Gap of an XYZ ferromagnet at its factorizing field on the ruby lattice 3.4.6.4

Spins ½ sit on the ruby lattice 3.4.6.4 (each site has 2 hexagon bonds and 2 triangle bonds). H sums a term h over the bonds: P + Q on hexagon bonds and (1/2)P + (1/2)Q on triangle bonds, where P projects on 2|↑↑⟩ − 3|↓↓⟩ and Q on the singlet. Bound the least nonzero level Δ in the limit of large tori.

All bounds are rounded outwards (lower ones down, upper ones up). The percentage width comes from the printed bounds.

In Pauli matrices, h = 1/2 − (25/52)XX′ − (1/52)YY′ − (5/52)(Z + Z′) on hexagon bonds and h = 1/4 − (25/104)XX′ − (1/104)YY′ − (5/104)(Z + Z′) on triangle bonds. The two uniform products of |↑⟩ ± (√6/3)|↓⟩ have zero energy, and overlap by 1/5 per site. This H also governs the second moments of a random circuit of Haar gates on sites of dimension 5.

Upper bounds. Call one ground state's spin 0 and the orthogonal spin 1. Then h on hexagon bonds gives 01 the energy 25/26 and 11 the energy 1/13, with amplitude −1/26 for 01 ↔ 10 and −√6/13 for 01 ↔ 11; h on triangle bonds gives 01 the energy 25/52 and 11 the energy 1/26, with amplitude −1/52 for 01 ↔ 10 and −√6/26 for 01 ↔ 11. Waves of a few flips become orthogonal to both ground states on large tori. One flip spread evenly over all sites costs 2 × 12/13 + 2 × 6/13 = 36/13. The normalized uniform waves of one flip, two on hexagon bonds and two on triangle bonds have the matrix [[36/13,−2√6/13,−√6/13], [−2√6/13,51/13,0], [−√6/13,0,125/26]], whose lowest level gives Δ ≤ 2.65. Bloch waves of all configurations within 1, 2 moves of one flip (18, 74 per cell, 0.06 s) give 2.65, 2.64, and 90.0% of the best one's weight is on single flips. Allowing up to 4 moves gains nothing in the first 3 digits.

Lower bounds come from H² ≥ γH. In H², products of disjoint bonds are ≥ 0, and adjacent ones obey {h,h′} ≥ −c(h + h′), with c set by the worse parity sector of three spins:
hexagon then hexagon, on ↑↑↑, ↓↓↑, ↓↑↓, ↑↓↓: h + h′ = [[16,−12,0,−12], [−12,31,−13,0], [0,−13,26,−13], [−12,0,−13,31]]/26, {h,h′} = [[128,−252,312,−252], [−252,468,−403,313], [312,−403,338,−403], [−252,313,−403,468]]/676, c = 5/26
hexagon then triangle, on ↑↑↑, ↓↓↑, ↓↑↓, ↑↓↓: h + h′ = [[24,−24,0,−12], [−24,49,−13,0], [0,−13,39,−26], [−12,0,−26,44]]/52, {h,h′} = [[128,−252,312,−252], [−252,468,−403,313], [312,−403,338,−403], [−252,313,−403,468]]/1352, c = 5√2/52 ≤ 0.136
triangle then triangle, on ↑↑↑, ↓↓↑, ↓↑↓, ↑↓↓: h + h′ = [[16,−12,0,−12], [−12,31,−13,0], [0,−13,26,−13], [−12,0,−13,31]]/52, {h,h′} = [[128,−252,312,−252], [−252,468,−403,313], [312,−403,338,−403], [−252,313,−403,468]]/2704, c = 5/52
Also h² = h on hexagon bonds and h² = (1/2)h on triangle bonds. So the weakest bonds, the triangle ones, are left with γ = 1/2 − 4 × 0.136 − 2 × 5/52 ≈ −0.24, which proves nothing.

Knabe's argument squares the star of bonds at each site, which counts each adjacent pair once and each h² twice. The star of 4 has gap ≥ 0.471. Then the weakest bonds, the hexagon ones, are left with γ = 0.471 + 0.471 − 1 ≈ −0.058, which proves nothing.
The triangles of bonds have gap 21/26. Square each instead, correct the count of h², and pay c for the adjacent pairs left over. Then the weakest bonds, the hexagon ones, are left with γ = 1 − 4 × 0.136 − 2 × 5/26, and Δ ≥ 0.0713.

A semidefinite program instead splits H² − γH, sharing out its nearby products and each P and Q among clusters so that every cluster's operator is ≥ 0:
clusters added | shapes so far | unknown weights | Δ ≥ | seconds
three connected sites | 4 | 12 | 0.178 | 0.03
a site with its neighbours and all their mutual bonds | 5 | 24 | 0.795 | 0.06
loops of 3, 4 and 6 sites | 7 | 36 | 1.28 | 0.1
all connected sets of 4 | 16 | 113 | 1.28 | 0.2
all connected sets of 5 | 42 | 484 | 1.84 | 0.9
Without the products of disjoint bonds, the last row would give 0.787.

So 1.84 ≤ Δ ≤ 2.64, a width of 30% of the upper bound.